A bulk donor with spin–orbit coupling along one axis, in a Zeeman field

In effective atomic units, H = ½p² + σ_yp_z − σ_z − 1/r, with Pauli matrices σ. Enclose E, the lowest level with L_z = m = 0 and odd parity under z → −z combined with σ_z, in the 3D continuum.

Bounds, including intermediate ones, are rounded outwards (lower ones down, upper ones up). Gaps and percentages come from the printed numbers.

Without the attraction, H₀ has the lowest band ½p² − √(p_z² + 1²). At its minimum the spin lies along the field, and the energy is E₀ = −1.

Absorbing the coupling into a matrix gauge field costs at most 1/2, so the diamagnetic inequality gives E ≥ −0.5 − 0.5 − 1 = −2. Giving 0.265p² to the attraction puts its lowest level in this sector, n = 1, at −0.5/0.53. Then the band of H₀ − 0.265p² starts at −1²/0.94 − 0.47·1²/2 ≥ −1.2989. Together, E ≥ −2.2423. From above, the trial function e^(−λr) with nℓ, spin = 1s, ↓ has ⟨H⟩ = 0.5λ² − λ + 1, and λ = 1 gives E ≤ 0.5.

To prove E ≥ ε, show that H − ε has no negative eigenvalue. For a share t of the kinetic energy, write H − ε = [t(p² + λ²)/2 − 1/r] + W. The bracket is diagonal in the Sturmians, which are Coulomb functions with the common exponent λ and ⟨1/r⟩ = 1. Its entries are tλn − 1, with n = radial nodes + ℓ + 1, so only the first few are negative. If W ≥ 0, then W ≥ WP(PWP)⁻¹PW for any projector P (Aronszajn), and with P on a few Sturmians that leaves a finite matrix. For one function φ, with w = ⟨s, Wφ⟩ on each Sturmian s, the determinant changes sign, so that one negative eigenvalue is lifted, if ⟨φ, Wφ⟩ + Σw²/(tλn − 1) < 0. Sturmians left out of a table have w = 0.

Take t = 0.39, λ = 1.5 and ε = −1.57. Then the band of H₀ − 0.195p² starts at −1²/1.22 − 0.61·1²/2 ≥ −1.12468. That is at least ε + tλ²/2 = −1.13125, so W ≥ 0. For the single Sturmian φ with nℓ, spin = 1s, ↓,
  Wφ = [0.915/r + 0.445 + σ_yp_z − σ_z]φ.
The table has each operator's element between s and φ at λ = 1. By scaling, w is their sum with the weights 0.445/1.5 ≈ 0.29667, 1 and −1/1.5 ≈ −0.66667, plus 0.915 for s = φ.
s (nℓ, spin) | overlap | σ_yp_z | σ_z | w | tλn − 1 | w²/(tλn − 1)
1s, ↓ | 1 | 0 | −1 | 1.878 | −0.415 | −8.499
2s, ↓ | −√2/2 | 0 | √2/2 | −0.6812 | 0.17 | 2.730
2p, ↑ | 0 | √2/2 | 0 | 0.7071 | 0.17 | 2.941
The last column and ⟨φ, Wφ⟩ = 1.878 add up to −0.95 < 0. That lifts the bracket's only negative entry, so E ≥ −1.57.

Now P takes all Sturmians with n ≤ N. The upper bound is Rayleigh–Ritz's in the same shells, with its own λ, and both are checked in interval arithmetic.
N | functions | λ | t | lower | upper | gap/binding | seconds, given λ
1 | 1 | 1.5 | 0.39 | −1.57 | 0.5 | 6.9 | 0.009
2 | 3 | 1.3 | 0.37 | −1.44 | −1.202 | 0.79 | 0.009
3 | 6 | 1.2 | 0.33 | −1.321 | −1.276 | 0.15 | 0.009
5 | 15 | 1.2 | 0.317 | −1.30233 | −1.3000 | 0.0077 | 0.01
7 | 28 | 1.2 | 0.316 | −1.301519 | −1.301419 | 3.3e-4 | 0.01
10 | 55 | 1.2 | 0.316 | −1.30148720 | −1.30148622 | 3.3e-6 | 0.02
14 | 105 | 1.2 | 0.31 | −1.3014866965 | −1.3014866953 | 4.0e-9 | 0.02
The binding energy obeys 0.3014866953 ≤ E₀ − E ≤ 0.3014866965, and relative gaps use its lower end. The earlier lower bounds fall short of the best upper one by 232% (diamagnetic inequality), 312% (shared kinetic energy) and 89% (one-function projection).

Perturbation theory from −1/2 adds 1 at first order, and −0.5 (ℓ = 1) at second order. Its total, 0.00, is above the best upper bound by 432% of the binding energy.

Keeping only the lowest angular momenta, at N = 7 and the same λ, with t searched afresh:
max ℓ | its weight in ψ at N = 14 (uncertified) | lower | upper
0 | 0.0767 | −1.51 | 0.5
1 | 0.8013 | −1.43 | −1.202
2 | 0.0524 | −1.320 | −1.276
3 | 0.0627 | −1.312 | −1.2951
4 | 0.0036 | −1.30231 | −1.3000

The best Ritz function's moments (uncertified), with the first trial's in brackets, are ⟨1/r⟩ ≈ 0.546 (1.00), ⟨r⟩ ≈ 2.42 (1.50), ⟨σ_yp_z⟩ ≈ −0.588 (0) and ⟨σ_z⟩ ≈ 0.734 (−1.00).

Varying the Zeeman field:
Zeeman field | E₀ | binding at least | at most
0 | −0.5 | 0.49999 | 0.50001
0.5 | −0.625 | 0.39885 | 0.39886
1 | −1 | 0.30148 | 0.30149
2 | −2 | 0.18428 | 0.18430
4 | −4 | 0.14823 | 0.14825

The sector's lowest level of H + gσ_z is concave in g, and its slope is the mean ⟨σ_z⟩. So the chords between lower bounds at ±g and E ≤ −1.3014866953 enclose that mean.
g | lower at g | lower at −g | mean ≥ | ≤
0.3 | −1.1102895076 | −1.5417705505 | 0.63 | 0.81
0.03 | −1.2797115556 | −1.3237475184 | 0.725 | 0.743
0.003 | −1.2992868736 | −1.3036913756 | 0.7332 | 0.7349